Symmetry sectors of spinless fermions on the complete bipartite graph of 2 + 4 sites

The bonds ⟨ij⟩ are 1–3, 1–4, 1–5, 1–6, 2–3, 2–4, 2–5, 2–6. N fermions have H = Σ [V nᵢnⱼ − t(cᵢ†cⱼ + cⱼ†cᵢ)]. Enclose the lowest eigenvalue E₀, and find its symmetry, for
  (a) N = 3; t = 1; V = −4
  (b) N = 3; t = 1; V = −2
  (c) N = 3; t = 3; V = 1

The distance from E₀ to the levels of any other sector is rounded down.

(a) Label each site by its occupation, and order the creation operators by site. A symmetry relabels them, and reordering gives a sign. Split the 20 states by their signs under the site swap (1 2)(3 4)(5 6), the site swap (1 2)(3 5)(4 6) and the site swap (1 2)(3 6)(4 5). In a sector, the amplitudes of a few configurations fix the rest, and each row below gives Hψ at one of them.

Sector (+ + +), on 001110: one level, 0.

Sector (+ + −), on 111000, 101100, 101010: [[−8, 2, 2], [2, −8, 0], [2, 0, −8]]. Its characteristic polynomial is x³ + 24x² + 184x + 448 = (x + 8)(x² + 16x + 56). The lowest root is −8 − 2√2 ≈ −10.8284.

Sector (+ − +), on 111000, 101100, 101001: [[−8, 2, 2], [2, −8, 0], [2, 0, −8]]. Its polynomial is that of (+ + −).

Sector (+ − −), on 101010, 101001, 001110: [[−8, 0, 2], [0, −8, −2], [2, −2, 0]]. Each diagonal entry, less the sizes of the rest of its row, gives the start of a Gershgorin disc: −10, −10, −4. So no level is below −10.

Sector (− + +), on 111000, 101010, 101001: [[−8, 2, 2], [2, −8, 0], [2, 0, −8]]. Its polynomial is that of (+ + −).

Sector (− + −), on 101100, 101001, 001110: [[−8, 0, −2], [0, −8, 2], [−2, 2, 0]]. Gershgorin's discs start at −10, −10, −4. So no level is below −10.

Sector (− − +), on 101100, 101010, 001110: [[−8, 0, −2], [0, −8, 2], [−2, 2, 0]]. Gershgorin's discs start at −10, −10, −4. So no level is below −10.

Sector (− − −), on 111000: one level, −8.

So E₀ = −8 − 2√2 ≈ −10.8284, in sectors (+ + −), (+ − +) and (− + +). Every level of the other sectors is at least 0.82 higher. A bound from the fully symmetric sector alone would have been false.

(b) Split the 20 states by their signs under the site swap (1 2)(3 4)(5 6), the site swap (1 2)(3 5)(4 6) and the site swap (1 2)(3 6)(4 5).

Sector (+ + +), on 001110: one level, 0.

Sector (+ + −), on 111000, 101100, 101010: [[−4, 2, 2], [2, −4, 0], [2, 0, −4]]. Its polynomial is x³ + 12x² + 40x + 32 = (x + 4)(x² + 8x + 8). The lowest root is −4 − 2√2 ≈ −6.8284.

Sector (+ − +), on 111000, 101100, 101001: [[−4, 2, 2], [2, −4, 0], [2, 0, −4]]. Its polynomial is that of (+ + −).

Sector (+ − −), on 101010, 101001, 001110: [[−4, 0, 2], [0, −4, −2], [2, −2, 0]]. Gershgorin's discs start at −6, −6, −4. So no level is below −6.

Sector (− + +), on 111000, 101010, 101001: [[−4, 2, 2], [2, −4, 0], [2, 0, −4]]. Its polynomial is that of (+ + −).

Sector (− + −), on 101100, 101001, 001110: [[−4, 0, −2], [0, −4, 2], [−2, 2, 0]]. Gershgorin's discs start at −6, −6, −4. So no level is below −6.

Sector (− − +), on 101100, 101010, 001110: [[−4, 0, −2], [0, −4, 2], [−2, 2, 0]]. Gershgorin's discs start at −6, −6, −4. So no level is below −6.

Sector (− − −), on 111000: one level, −4.

So E₀ = −4 − 2√2 ≈ −6.8284, in sectors (+ + −), (+ − +) and (− + +). Every level of the other sectors is at least 0.82 higher. A bound from the fully symmetric sector alone would have been false.

(c) Split the 20 states by their signs under the site swap (1 2)(3 4)(5 6), the site swap (1 2)(3 5)(4 6) and the site swap (1 2)(3 6)(4 5).

Sector (+ + +), on 001110: one level, 0.

Sector (+ + −), on 111000, 101100, 101010: [[2, 6, 6], [6, 2, 0], [6, 0, 2]]. Its polynomial is x³ − 6x² − 60x + 136 = (x − 2)(x² − 4x − 68). The lowest root is 2 − 6√2 ≈ −6.4853.

Sector (+ − +), on 111000, 101100, 101001: [[2, 6, 6], [6, 2, 0], [6, 0, 2]]. Its polynomial is that of (+ + −).

Sector (+ − −), on 101010, 101001, 001110: [[2, 0, 6], [0, 2, −6], [6, −6, 0]]. Its polynomial is x³ − 4x² − 68x + 144 = (x − 2)(x² − 2x − 72). The lowest root is 1 − √73 ≈ −7.5440.

Sector (− + +), on 111000, 101010, 101001: [[2, 6, 6], [6, 2, 0], [6, 0, 2]]. Its polynomial is that of (+ + −).

Sector (− + −), on 101100, 101001, 001110: [[2, 0, −6], [0, 2, 6], [−6, 6, 0]]. Its polynomial is that of (+ − −).

Sector (− − +), on 101100, 101010, 001110: [[2, 0, −6], [0, 2, 6], [−6, 6, 0]]. Its polynomial is that of (+ − −).

Sector (− − −), on 111000: one level, 2.

So E₀ = 1 − √73 ≈ −7.5440, in sectors (+ − −), (− + −) and (− − +). Every level of the other sectors is at least 1.05 higher. A bound from the fully symmetric sector alone would have been false.